23 free fermions in a floor plan of twelve rectangles

· A B C D E F
G H I J K L ·

The lettered columns are 2, 1, 2, 2, 1, 1 and 1 wide, and the rows, from the top, 1 and 1 high. Spinless fermions fill the lowest 23 levels λₙ of the continuum −∇² in their union, which has hard walls. Bound each level and the total energy. Which level is sin πx sin πy?

Bounds are rounded outwards (lower ones down, upper ones up). Gaps and percentages come from the printed bounds.

With area 17, the Li–Yau bound on the sum is 2π×23²/17 ≥ 195.5. Cutting the region into rectangles, and freeing each side that isn't entirely wall, lowers every level. A rectangle's levels are π² times the sum of (half-waves/length)² along x and y:

piece | size | hard on | levels/π²
ABCDEHIJKL | 7×2 | bottom, top | 0 + (1/2)² = 1/4; (1/7)² + (1/2)² = 53/196; (2/7)² + (1/2)² = 65/196; (3/7)² + (1/2)² = 85/196; (4/7)² + (1/2)² = 113/196; (5/7)² + (1/2)² = 149/196; (6/7)² + (1/2)² = 193/196; 0 + 1 = 1; (1/7)² + 1 = 50/49; (2/7)² + 1 = 53/49; (3/7)² + 1 = 58/49; 1 + (1/2)² = 5/4; (4/7)² + 1 = 65/49; (5/7)² + 1 = 74/49; (8/7)² + (1/2)² = 305/196; (6/7)² + 1 = 85/49; (9/7)² + (1/2)² = 373/196; 1 + 1 = 2; 0 + (3/2)² = 9/4; (1/7)² + (3/2)² = 445/196; too high: (10/7)² + (1/2)² = 449/196
F | 1×1 | right, bottom, top | (1/2)² + 1 = 5/4; too high: (3/2)² + 1 = 13/4
G | 2×1 | left, bottom, top | (1/4)² + 1 = 17/16; (3/4)² + 1 = 25/16; too high: (5/4)² + 1 = 41/16

Hard partitions raise every level:

piece | size | levels/π²
ABCDEHIJKL | 7×2 | (1/7)² + (1/2)² = 53/196; (2/7)² + (1/2)² = 65/196; (3/7)² + (1/2)² = 85/196; (4/7)² + (1/2)² = 113/196; (5/7)² + (1/2)² = 149/196; (6/7)² + (1/2)² = 193/196; (1/7)² + 1 = 50/49; (2/7)² + 1 = 53/49; (3/7)² + 1 = 58/49; 1 + (1/2)² = 5/4; (4/7)² + 1 = 65/49; (5/7)² + 1 = 74/49; (8/7)² + (1/2)² = 305/196; (6/7)² + 1 = 85/49; (9/7)² + (1/2)² = 373/196; 1 + 1 = 2; (1/7)² + (3/2)² = 445/196; (10/7)² + (1/2)² = 449/196; (8/7)² + 1 = 113/49; (2/7)² + (3/2)² = 457/196; too high: (3/7)² + (3/2)² = 477/196
F | 1×1 | 1 + 1 = 2; too high: 1 + 2² = 5
G | 2×1 | (1/2)² + 1 = 5/4; 1 + 1 = 2; too high: (3/2)² + 1 = 13/4

Crouzeix–Raviart levels μₙ on triangles of diameter at most h give 1/λₙ ≤ 1/μₙ + (0.1893h)² (Liu). This proves λ₂₈ ≥ 26.3, which lets the Lehmann–Goerisch method turn 27 piecewise polynomial Ritz functions into lower bounds. Level by level, there are four lower bounds and two upper ones:

n | ≥ cut | ≥ enclosing 10×2 box | ≥ Liu | ≥ Lehmann | ≤ Ritz | ≤ partitioned
1 | 2.46 | 2.56 | 2.65 | 2.6588 | 2.6589 | 2.67
2 | 2.66 | 2.86 | 3.21 | 3.2318 | 3.2319 | 3.28
3 | 3.27 | 3.35 | 4.15 | 4.1819 | 4.1820 | 4.29
4 | 4.28 | 4.04 | 5.45 | 5.4985 | 5.4986 | 5.70
5 | 5.69 | 4.93 | 7.08 | 7.1532 | 7.1533 | 7.51
6 | 7.50 | 6.02 | 8.93 | 9.0361 | 9.0362 | 9.72
7 | 9.71 | 7.30 | 9.98 | 10.0605 | 10.0606 | 10.08
8 | 9.86 | 8.78 | 10.27 | 10.3738 | 10.3740 | 10.68
9 | 10.07 | 9.96 | 10.84 | 10.9665 | 10.9666 | 11.69
10 | 10.48 | 10.26 | 11.23 | 11.3524 | 11.3526 | 12.34
11 | 10.67 | 10.46 | 11.88 | 12.0258 | 12.0259 | 12.34
12 | 11.68 | 10.75 | 12.71 | 12.8692 | 12.8693 | 13.10
13 | 12.33 | 11.44 | 13.18 | 13.3894 | 13.3896 | 14.91
14 | 12.33 | 12.33 | 14.69 | 14.9266 | 14.9268 | 15.36
15 | 13.09 | 12.33 | 14.83 | 15.0699 | 15.0701 | 17.13
16 | 14.90 | 13.42 | 16.40 | 16.6668 | 16.6671 | 18.79
17 | 15.35 | 14.40 | 17.14 | 17.4810 | 17.4813 | 19.74
18 | 15.42 | 14.70 | 18.60 | 18.9265 | 18.9270 | 19.74
19 | 17.12 | 16.18 | 19.35 | 19.7391 | 19.7393 | 19.74
20 | 18.78 | 16.67 | 21.42 | 21.8814 | 21.8835 | 22.41
21 | 19.73 | 17.86 | 21.75 | 22.2626 | 22.2644 | 22.61
22 | 22.20 | 19.14 | 22.03 | 22.4032 | 22.4083 | 22.77
23 | 22.40 | 19.73 | 22.59 | 22.9750 | 22.9822 | 23.02

Below, bracketing sums the cut and partitioned columns, and the finer Liu row and the last row sum theirs. The other rows are separate runs. Rows with a polynomial degree use Lehmann–Goerisch and Ritz, on meshes that are plain or graded towards the re-entrant corners. Liu's totals are compared with the last upper bound.

method | size | total ≥ | total ≤ | gap/upper | time
bracketing | 3 and 3 pieces | 271 | 320 | 15% | –
Liu, h = 0.50 | 564 edges | 245.4 | – | 20% | 0.1 s
Liu, h = 0.13 | 9312 edges | 300.3 | – | 1.6% | 1.8 s
degree 2 | 173 functions | no bound, as Ritz value 27 is 29.28 | 325.2 | – | 20 ms
degree 3 | 406 functions | 287 | 307 | 6.5% | 60 ms
degree 3, graded | 610 functions | 291 | 307 | 5.2% | 80 ms
degree 5, graded | 2326 functions | 305.130 | 305.150 | 0.0066% | 0.2 s

The function sin πx sin πy vanishes on every grid line, so 2π² = 19.739… is an exact level. Only the enclosure of λ₁₉ contains it, so it is that level, and simple. It has 17 nodal domains, where Courant's theorem allows 19.